Exactly solvable pieces for the mixed-spin (3/2, 1) Heisenberg model on the pendant-spin hyperkagome lattice, J = (1/4, 1)

Spins 3/2 (A sites) and 1 (B sites) sit on the infinite hyperkagome lattice with one extra site hanging from every site. Its 3D cell has twelve sites (A1 to A6, B1 to B6), and A4(0,1,0) is A4 shifted by (0,1,0) cells. Each cell's 18 bonds form two symmetry classes:
class 1, J₁ = 1/4: A1–A2, A1–A3, A1–A4, A1–A5, A2–A4(0,1,0), A2–A5, A2–A6(0,1,0), A3–A4, A3–A5(0,0,1), A3–A6(−1,0,0), A4–A6, A5–A6(−1,0,−1) (making a connected net)
class 2, J₂ = 1: A1–B1, A2–B3, A3–B5, A4–B4, A5–B2, A6–B6 (to the pendant sites, making dimers)
H = Σ J Sᵢ·Sⱼ counts each bond once, with ħ = 1. Bound the ground-state energy per site, e.

Decimal bounds are rounded outwards (lower ones down, upper ones up). Gaps and percentages come from the printed numbers.

Let cₖ be the mean of ⟨S·S⟩ over class k. The classes have 1 and 1/2 bonds per site, so e = (1/4)c₁ + (1/2)c₂. An operator inequality on a small piece, averaged over its symmetry copies, constrains c₁ and c₂ in any state. Minimizing e under such constraints gives a lower bound. A piece's sites are numbered as listed, and a sum of spins shares its letter with its quantum number.

Single bonds allow −15/4 ≤ c₁ ≤ 9/4 for spins 3/2 and 3/2 and −5/2 ≤ c₂ ≤ 3/2 for spins 1 and 3/2, so e ≥ −35/16, with the optimum c = (−15/4, −5/2).

Stars.
(a) On the five-arm star {A1, B1, A2, A3, A4, A5}, K = S₂+…+S₆ and T = S₁+K give S₁·K = (1/2)T(T+1) − (1/2)K(K+1) − 15/8, with minimum −12 at (K, T) = (7, 11/2) (next −21/2 at (6, 9/2), then −9 at (5, 7/2)). Its bonds 1–3, 1–4, 1–5, 1–6 (class 1) and 1–2 (class 2) give 4c₁ + c₂ ≥ −12, which the last optimum's −35/2 violates.
By c₂ ≥ −5/2 and (a), e = (7/16)c₂ + (1/16)(4c₁ + c₂) ≥ −35/32 − 3/4 = −59/32, now at c = (−19/8, −5/2).

Simplices.
(b) On the triangle {A1, A2, A5}, T = S₁+S₂+S₃ gives S₁·S₂ + S₁·S₃ + S₂·S₃ = (1/2)T(T+1) − 45/8, with minimum −21/4 at T = 1/2 (next −15/4 at 3/2, then −5/4 at 5/2). Its three bonds of class 1 give 3c₁ ≥ −21/4, which the last optimum's −57/8 violates.
By c₂ ≥ −5/2 and (b), e = (1/2)c₂ + (1/12)(3c₁) ≥ −5/4 − 7/16 = −27/16, now at c = (−7/4, −5/2).

Pieces with weighted inner bonds.
(c) On the 6-site piece {A1, B1, A2, A5, A3, A4}, K = S₃+S₄, L = S₅+S₆, M = S₂+K+L and T = S₁+M give 4S₁·M + 3S₅·S₆ + 3S₃·S₄ = 2T(T+1) − 2M(M+1) + (3/2)L(L+1) + (3/2)K(K+1) − 30, with minimum −81/2 at (K, L, M, T) = (1, 1, 3, 3/2), (1, 2, 4, 5/2) and (2, 2, 5, 7/2) (next −75/2), up to swapping like groups of sites. Its bonds 1–3, 1–4, 1–5, 1–6, 3–4, 5–6 (class 1) and 1–2 (class 2), counted with their weights, give 22c₁ + 4c₂ ≥ −81/2, which the last optimum's −97/2 violates.
By c₂ ≥ −5/2 and (c), e = (5/11)c₂ + (1/88)(22c₁ + 4c₂) ≥ −25/22 − 81/176 = −281/176, now at c = (−61/44, −5/2).

Trial states give upper bounds.
Point the spins in a plane, with A1 at 0°, A2 at 120°, A3 at 120°, A4 at 240°, A5 at 240°, A6 at 120°, B1 at 180°, B2 at 60°, B3 at 300°, B4 at 60°, B5 at 300°, B6 at 300°, and turn them by 120°, 120° and 0° per cell along the three axes. Then c₁ = (9/4)cos 120° and c₂ = (3/2)cos 180°, so e ≤ −33/32 = −1.03125.
Put A4, A5, B1, B3, B5 and B6 down and A1, A2, A3, A6, B2 and B4 up in every cell. Then 8 of 12 and 6 of 6 bonds are antiparallel, so c = (−3/4, −3/2) and e ≤ −15/16 = −0.9375.
On each antiparallel bond of class 2, with i up and j down, now apply exp(−2iθ SˣᵢSʸⱼ), and write s = sin θ, u = cos θ. These gates commute, and a partner of spin S shortens a site's mean spin by u^(2S). Summing 2S over a site's partners gives m = 2 (A1, A2, A3, A4, A5, A6) and 3 (B1, B2, B3, B4, B5, B6). With g = uᵐ⁻¹, a gated bond's ⟨S·S⟩ is multiplied by gᵢgⱼ + s(gᵢ + gⱼ), and any other's by u^(2S) for each partner that its ends don't share:
  c₁ = −(3/4)u⁴
  c₂ = −(3/2)u³ − (3/2)su − (3/2)su²
At s = 0.37, c ≈ (−0.5587, −2.1974) and e ≤ −1.2383.
Or isolate the bonds {B1, A1}, {B3, A2}, {B5, A3}, {B4, A4}, {B2, A5} and {B6, A6}, repeated in every cell. Rotation-averaged ground states make all other bonds vanish. So e ≤ (−6 × 5/2)/12 = −5/4 = −1.25.

Each row keeps the pieces above it, except in the last column. Gaps run from the exact fractions above to the −5/4 of the product of pieces, relative to its magnitude.
pieces added | inequalities kept for these pieces (the strongest for each left side) | e ≥ | gap | e ≥ from these and single bonds
single bonds | 4 | −2.1875 | 75% | −2.1875
stars | 5 | −1.8438 | 48% | −1.8438
simplices | 1 | −1.6875 | 35% | −1.6875
pieces with weighted inner bonds | 19 | −1.5966 | 28% | −1.5966
Of the inequalities kept in all rows together, 22 aren't printed above, as no bound in the table needs them.

So −1.5966 ≤ e ≤ −1.2500. The product of pieces, with c = (0, −5/2), leaves slack 0 in c₂ ≥ −5/2 and 61/2 in (c). Multiplied by 5/11 and 1/88, that is 0% and 100% of the gap of 61/176. With e ≤ −5/4, the inequalities above force −1.525 ≤ c₁ ≤ 0.000; c₂ ≤ −1.737. Separable pairs have c₂ ≥ −3/2, so there are entangled bonds in class 2.